Replacing the long-range repulsion in a 12-dot piece of the triangular lattice by a short-range lower bound

The dots, with one orbital each, lie on a triangular grid:

   1   2   3   4
 5       6       7
   8       9  10  11
    12

The 14 nearest-neighbour bonds are 1–2–3–4, 9–10–11, 1–5, 2–6, 3–6, 4–7, 5–8, 6–9, 7–10, 7–11 and 8–12. The Hamiltonian is H = −t Σ hᵢⱼ + U Σ nᵢ↑nᵢ↓ + Σ Vᵢⱼnᵢnⱼ, where hᵢⱼ = Σσ (c†ᵢσ cⱼσ + h.c.) hops along a bond. Here t = 1 and U = 4, so energies are in units of t. The last sum has each pair of dots once. At r spacings apart, Vᵢⱼ is 1.6/r rounded to 0.01.

E₀ is the lowest energy of this finite extended Hubbard model with four electrons. How much of the repulsion can a short-range model keep, while staying below it as an operator?

Bounds are rounded outwards (lower ones down, upper ones up), and the uniform repulsion W is rounded down. Errors come from the printed numbers.

Up to one-body terms the repulsion is ½Σᵢⱼ Vᵢⱼnᵢnⱼ, with Vᵢᵢ = U. Some of its rows are:
dot 1: 4.00, 1.60, 0.80, 0.53, 1.60, 0.92, 0.44, 0.92, 0.60, 0.46, 0.37, 0.60
dot 2: 1.60, 4.00, 1.60, 0.80, 0.92, 1.60, 0.60, 0.80, 0.80, 0.60, 0.46, 0.60
dot 3: 0.80, 1.60, 4.00, 1.60, 0.60, 1.60, 0.92, 0.60, 0.92, 0.80, 0.60, 0.53
dot 4: 0.53, 0.80, 1.60, 4.00, 0.44, 0.92, 1.60, 0.46, 0.80, 0.92, 0.80, 0.44
dot 5: 1.60, 0.92, 0.60, 0.44, 4.00, 0.80, 0.40, 1.60, 0.60, 0.44, 0.35, 0.80
dot 6: 0.92, 1.60, 1.60, 0.92, 0.80, 4.00, 0.80, 0.92, 1.60, 0.92, 0.60, 0.80

Put xᵢ = nᵢ − ρᵢ, with ρ = (0.32, 0.4, 0.33, 0.23, 0.37, 0.28, 0.45, 0.39, 0.17, 0.43, 0.42, 0.21) rounded from the density of H's numerical ground state and adjusted so that Σxᵢ = 0; all eigenvalues below are on such neutral vectors. If V − W is positive semidefinite on them, dropping ½x·(V − W)x can only lower the energy. This is Onsager's argument, and it leaves the repulsion W and a one-body potential. The simpler model's ground state, tried in the full H, also gives an upper bound. A uniform on-site W can be as large as V's least eigenvalue, 1.833, whose charge pattern is (0.16, −0.16, 0.46, −0.43, −0.13, −0.33, 0.40, 0.14, 0.34, −0.36, −0.01, −0.08). With W = 1.83, the dropped term's mean in H's numerical ground state is spread over V's eigenvectors as follows.

eigenvalue v | ⟨x²⟩ along it | ½(v − 1.83)⟨x²⟩
1.833 | 0.3138 | 0.0005
1.873 | 0.3307 | 0.007
2.017 | 0.3273 | 0.031
2.194 | 0.3616 | 0.066
2.276 | 0.3431 | 0.077
2.575 | 0.2886 | 0.108
2.895 | 0.2624 | 0.140
3.639 | 0.2064 | 0.187
3.994 | 0.2009 | 0.217
4.882 | 0.1215 | 0.185
6.303 | 0.0772 | 0.173

A small semidefinite program then chooses, for each of three ranges, a W that is positive semidefinite on neutral vectors and makes that mean nearly least, and V − W ⪰ 0 is checked exactly after rounding. The longest-ranged W is not shown. The table has each entry where some W isn't 0.

dot or pair | V | W on-site | W up to one bond
1 | 4.00 | 1.63 | 2.82
2 | 4.00 | 1.97 | 2.85
3 | 4.00 | 1.81 | 2.80
4 | 4.00 | 1.71 | 2.66
5 | 4.00 | 2.08 | 2.68
6 | 4.00 | 2.05 | 2.61
7 | 4.00 | 1.93 | 2.93
8 | 4.00 | 1.60 | 2.92
9 | 4.00 | 1.40 | 2.47
10 | 4.00 | 1.99 | 3.06
11 | 4.00 | 2.44 | 3.30
12 | 4.00 | 2.57 | 3.15
1–2 | 1.60 | 0 | 0.58
1–5 | 1.60 | 0 | 0.53
2–3 | 1.60 | 0 | 0.63
2–6 | 1.60 | 0 | 0.55
3–4 | 1.60 | 0 | 0.57
3–6 | 1.60 | 0 | 0.51
4–7 | 1.60 | 0 | 0.55
5–8 | 1.60 | 0 | 0.52
6–9 | 1.60 | 0 | 0.44
7–10 | 1.60 | 0 | 0.71
7–11 | 1.60 | 0 | 0.84
8–12 | 1.60 | 0 | 0.77
9–10 | 1.60 | 0 | 0.58
10–11 | 1.60 | 0 | 0.88

Each interacting model's energy is certified by Cholesky factorization in every spin sector, in about 2.0 s. The best determinant found, which breaks spin symmetry with |n↑ − n↓| up to 0.41, gives −3.543, which is 0.278 above the last row's upper bound. Errors are measured from that bound, as shares of this correlation energy.

W | largest eigenvalue of V − W | dropped term's mean in H's state | Σ⟨nᵢ↑nᵢ↓⟩ in the simpler model | E₀ ≥ | E₀ ≤ | lower bound's error
none (Hartree) | 6.30 | 3.783 | 0.35 | −8.003 | −2.901 | 1504%
uniform on-site | 4.47 | 1.192 | 0.18 | −5.114 | −3.672 | 465%
on-site | 4.36 | 1.025 | 0.18 | −4.952 | −3.667 | 407%
up to one bond | 2.15 | 0.322 | 0.14 | −4.157 | −3.807 | 121%
up to two bonds | 1.28 | 0.156 | 0.13 | −3.982 | −3.816 | 58%
all of V | 0.00 | 0.000 | 0.13 | −3.822 | −3.821 | –

Cutting V off in the fluctuations x, while keeping the one-body potential, isn't safe. Taking U alone or U and the bonds' Vᵢⱼ as W leaves least eigenvalues of −2.17 and −2.45 in V − W, and gives energies of about −2.003 and −3.509, both above E₀.